The lowest π level of He₂³⁺ at R = 4.8, by local energies

In atomic units and in the 3D continuum, one electron has h = −∇²/2 − 2/r₁ − 2/r₂, with the two centres fixed 4.8 apart. Bound its lowest energy E with angular momentum 1 about the axis.

Final and intermediate bounds are rounded outwards (lower ones down, upper ones up), with their coefficients and those of P rounded in the safe direction. Gaps come from the printed bounds.

1. The united atom. Giving the centres 1/2 and 1/2 of the kinetic energy makes h an average of two atoms of charge 4, whose lowest level here has n = 2: E ≥ −4²/8 = −2.

2. Separation. Put ξ = (r₁ + r₂)/4.8, η = (r₂ − r₁)/4.8, x = η² and ψ = ρe^(iφ)·(ξ + c)^σ·e^(−pξ)P(x), with σ = 19.2/(2p) − 2. Then hψ/ψ + 2p²/4.8² = (GP/P − f)/(2r₁r₂), where y = 1/(ξ + c),
f = σ[2pc + σ + 3 − 2(p(c² − 1) + c(σ + 1))y + (σ − 1)(c² − 1)y²] and GP = (1 − x)(p²P − 2P′ − 4xP″) + 8xP′.
By Barta's inequality, P > 0 and GP ≥ P·max f prove that h, at angular momentum 1, is at least −2p²/R², with R the distance between the centres. P comes from the power series, and a polynomial is nonnegative on [0, 1] if its coefficients' running sums are. Here ρ and φ are cylindrical coordinates.
At p = 3.7, σ = 19.2/7.4 − 2 ≈ 0.59459, and c = 0.8 gives f ≤ 5.66 + 0.07y + 0.09y² ≤ 5.73 for 0 < y ≤ 1/1.8.
P = 1 + 3.9x has GP − 5.73P = 0.16 + 56.354x − 53.391x², with running sums 0.16, 56.514, 3.123.
So E ≥ −2·3.7²/4.8² = −1369/1152 ≥ −1.18837.
At p = 3.35, σ = 19.2/6.7 − 2 ≈ 0.86567, and c = 0.76 gives f ≤ 7.755 − 0.004y + 0.050y² ≤ 7.769 for 0 < y ≤ 1/1.76.
P = 1 + 1.7x + 0.9x² has GP − 7.769P = 0.0535 + 0.84845x + 9.2299x² − 10.10025x³, with running sums 0.0535, 0.90195, 10.13185, 0.0316.
So E ≥ −2·3.35²/4.8² = −4489/4608 ≥ −0.97418.
At p = 3.312, σ = 19.2/6.624 − 2 ≈ 0.89855, and c = 0.755 gives f ≤ 7.9969 − 0.0167y + 0.0392y² ≤ 8.0002 for 0 < y ≤ 1/1.755.
P = 1 + 1.484x + 0.689x² + 0.168x³ has GP − 8.0002P = 0.001144 + 0.008865696x + 0.01923372x² + 2.012938176x³ − 1.842849792x⁴, with running sums 0.001144, 0.010009696, 0.029243416, 2.042181592, 0.1993318.
So E ≥ −2·3.312²/4.8² = −0.9522.
At p = 3.309, σ = 19.2/6.618 − 2 ≈ 0.90118, and c = 0.755 gives f ≤ 8.0185 − 0.0227y + 0.0383y² ≤ 8.0185 for 0 < y ≤ 1/1.755.
P = 1 + 1.465x + 0.666x² + 0.152x³ + 0.024x⁴ has GP − 8.0185P = 0.000981 + 0.002406165x − 0.000956319x² + 0.017154766x³ + 0.518022432x⁴ − 0.262787544x⁵, with running sums 0.000981, 0.003387165, 0.002430846, 0.019585612, 0.537608044, 0.2748205.
So E ≥ −2·3.309²/4.8² ≥ −0.95048.

3. A trial state. Take ρe^(iφ)·e^(−2.9ξ)Y with Y = 1 + 1.4η² + 0.8η⁴. The volume element is (ξ² − η²)dξ dη. So for charges Z₁ and Z₂ and a decay rate w in ξ, ⟨h⟩ = 2⟨w²(ξ² − 1) + (1 − η²)Y′²/Y² − R(Z₁ + Z₂)ξ − R(Z₁ − Z₂)η⟩/(R²⟨ξ² − η²⟩), with separate averages over ξ and η. The prefactor is harmonic, so it only changes the weights. The weight (ξ² − 1)e^(−5.8ξ) on ξ > 1 gives ⟨ξ⟩ = 1351/986 and ⟨ξ²⟩ = 27807/14297. Also
Y² = 1 + 2.8η² + 3.56η⁴ + 2.24η⁶ + 0.64η⁸ and (1 − η²)Y′² = 7.84η² + 10.08η⁴ − 7.68η⁶ − 10.24η⁸.
The weight (1 − η²)Y² has mean about 1.32747 on |η| < 1, and gives ⟨η²⟩ = 32415/93431 and ⟨(1 − η²)Y′²/Y²⟩ = 6338/7187. So
⟨h⟩ ≈ 2(2.9²·0.94495 + 0.881870 − 19.2·1.37018)/(4.8²(1.94495 − 0.346941)), and ⟨h⟩ ≤ −0.94945.

Result: −0.95048 ≤ E ≤ −0.94945. Relative to the trial state's total binding, 0.94945, the gaps are 111% (united atom), 25.2% (P of degree 1), 2.6% (P of degree 2), 0.29% (P of degree 3) and 0.11% (P of degree 4). Numerical separation gives −0.94961 (uncertified), 0.00087 above the lower bound and 0.00016 below the upper. At p = 3.309, the best functions of ξ and η would have max f ≈ 8.01646 and min GP/P ≈ 8.03226 (uncertified), where the proof has 8.0185 for both.
With the centres' own energy 4/4.8, the total lies between −0.11715 and −0.11611, at least 0.38285 above the separated limit −1/2.

Second case. One electron has h = −∇²/2 − 2/r₁ − 2/r₂, with the two centres fixed 7.2 apart.

1. The united atom. As in the last case.

2. Separation. Put ξ = (r₁ + r₂)/7.2, η = (r₂ − r₁)/7.2, x = η² and ψ = ρe^(iφ)·(ξ + c)^σ·e^(−pξ)P(x), with σ = 28.8/(2p) − 2. Then hψ/ψ + 2p²/7.2² = (GP/P − f)/(2r₁r₂), where y = 1/(ξ + c),
f = σ[2pc + σ + 3 − 2(p(c² − 1) + c(σ + 1))y + (σ − 1)(c² − 1)y²] and GP = (1 − x)(p²P − 2P′ − 4xP″) + 8xP′.
At p = 4.9, σ = 28.8/9.8 − 2 ≈ 0.93878, and c = 0.8 gives f ≤ 11.06 + 0.40y + 0.03y² ≤ 11.30 for 0 < y ≤ 1/1.8.
P = 1 + 6.3x + 9.9x² has GP − 11.30P = 0.11 + 0.263x + 251.766x² − 237.699x³, with running sums 0.11, 0.373, 252.139, 14.44.
So E ≥ −2·4.9²/7.2² = −2401/2592 ≥ −0.92632.
At p = 4.58, σ = 28.8/9.16 − 2 ≈ 1.1441, and c = 0.79 gives f ≤ 13.021 + 0.064y − 0.061y² ≤ 13.038 for 0 < y ≤ 1/1.79.
P = 1 + 3.9x + 4x² + 2.1x³ has GP − 13.038P = 0.1384 + 0.98336x − 1.05436x² + 46.16504x³ − 44.05044x⁴, with running sums 0.1384, 1.12176, 0.0674, 46.23244, 2.182.
So E ≥ −2·4.58²/7.2² ≥ −0.80928.
At p = 4.526, σ = 28.8/9.052 − 2 ≈ 1.1816, and c = 0.784 gives f ≤ 13.3268 + 0.0796y − 0.0826y² ≤ 13.3460 for 0 < y ≤ 1/1.784.
P = 1 + 3.56x + 3.37x² + 1.51x³ + 0.42x⁴ has GP − 13.3460P = 0.018676 + 0.08901056x + 0.19189156x² − 0.23395736x³ + 9.02638316x⁴ − 8.60356392x⁵, with running sums 0.018676, 0.10768656, 0.29957812, 0.06562076, 9.09200392, 0.48844.
So E ≥ −2·4.526²/7.2² ≥ −0.79031.

3. A trial state. Take ρe^(iφ)·e^(−4ξ)Y with Y = 1 + 3η² + 5η⁴. The weight (ξ² − 1)e^(−8ξ) on ξ > 1 gives ⟨ξ⟩ = 91/72 and ⟨ξ²⟩ = 235/144. Also
Y² = 1 + 6η² + 19η⁴ + 30η⁶ + 25η⁸ and (1 − η²)Y′² = 36η² + 204η⁴ + 160η⁶ − 400η⁸.
The weight (1 − η²)Y² has mean 13894/3465 on |η| < 1, and gives ⟨η²⟩ = 45835/90311 and ⟨(1 − η²)Y′²/Y²⟩ = 23312/6947. So
⟨h⟩ ≈ 2(4²·0.631944 + 3.355693 − 28.8·1.263889)/(7.2²(1.631944 − 0.5075240)), and ⟨h⟩ ≤ −0.78686.

Result: −0.79031 ≤ E ≤ −0.78686. Relative to the trial state's total binding, 0.78686, the gaps are 154% (united atom), 17.7% (P of degree 2), 2.8% (P of degree 3) and 0.44% (P of degree 4). Numerical separation gives −0.78716 (uncertified). At p = 4.526, the best functions of ξ and η would have max f ≈ 13.34574 and min GP/P ≈ 13.43742 (uncertified), where the proof has 13.3460 for both.
With the centres' own energy 4/7.2, the total lies between −0.23476 and −0.23130, at least 0.26524 above the separated limit −1/2.

Third case. The lowest π level of Li₂⁵⁺ at R = 1.1, by local energies. One electron has h = −∇²/2 − 3/r₁ − 3/r₂, with the two centres fixed 1.1 apart.

1. The united atom. Giving the centres 1/2 and 1/2 of the kinetic energy makes h an average of two atoms of charge 6, whose lowest level here has n = 2: E ≥ −6²/8 = −4.5.

2. Separation. Put ξ = (r₁ + r₂)/1.1, η = (r₂ − r₁)/1.1, x = η² and ψ = ρe^(iφ)·(ξ + c)^σ·e^(−pξ)P(x), with σ = 6.6/(2p) − 2. Then hψ/ψ + 2p²/1.1² = (GP/P − f)/(2r₁r₂), where y = 1/(ξ + c),
f = σ[2pc + σ + 3 − 2(p(c² − 1) + c(σ + 1))y + (σ − 1)(c² − 1)y²] and GP = (1 − x)(p²P − 2P′ − 4xP″) + 8xP′.
At p = 1.438, σ = 6.6/2.876 − 2 ≈ 0.29485, and c = 0.68 gives f ≤ 1.5482 − 0.0633y + 0.1118y² ≤ 1.5502 for 0 < y ≤ 1/1.68.
P = 1 + 0.25x has GP − 1.5502P = 0.017644 + 0.561567x − 0.516961x², with running sums 0.017644, 0.579211, 0.06225.
So E ≥ −2·1.438²/1.1² ≥ −3.41793.
At p = 1.4304, σ = 6.6/2.8608 − 2 ≈ 0.30705, and c = 0.6775 gives f ≤ 1.61054 − 0.06858y + 0.11511y² ≤ 1.61057 for 0 < y ≤ 1/1.6775.
P = 1 + 0.217x + 0.018x² has GP − 1.61057P = 0.00147416 + 0.00245373272x + 0.06784695216x² − 0.03682879488x³, with running sums 0.00147416, 0.00392789272, 0.07177484488, 0.03494605.
So E ≥ −2·1.4304²/1.1² ≥ −3.38190.

3. A trial state. Take ρe^(iφ)·e^(−1.32ξ)Y with Y = 1 + 0.2η². The weight (ξ² − 1)e^(−2.64ξ) on ξ > 1 gives ⟨ξ⟩ = 3727/2002 and ⟨ξ²⟩ ≈ 3.820664. Also
Y² = 1 + 0.4η² + 0.04η⁴ and (1 − η²)Y′² = 0.16η² − 0.16η⁴.
The weight (1 − η²)Y² has mean 632/875 on |η| < 1, and gives ⟨η²⟩ = 155/711 and ⟨(1 − η²)Y′²/Y²⟩ = 4/237. So
⟨h⟩ ≈ 2(1.32²·2.820664 + 0.01687764 − 6.6·1.861638)/(1.1²(3.820664 − 0.2180028)), and ⟨h⟩ ≤ −3.37455.

Result: −3.38190 ≤ E ≤ −3.37455. Relative to the trial state's total binding, 3.37455, the gaps are 33.4% (united atom), 1.3% (P of degree 1) and 0.22% (P of degree 2). Numerical separation gives −3.37544 (uncertified). At p = 1.4304, the best functions of ξ and η would have max f ≈ 1.602611 and min GP/P ≈ 1.616618 (uncertified), where the proof has 1.61057 for both.
With the centres' own energy 9/1.1, the total lies between 4.79991 and 4.80727, at least 5.92491 above the separated limit −9/8.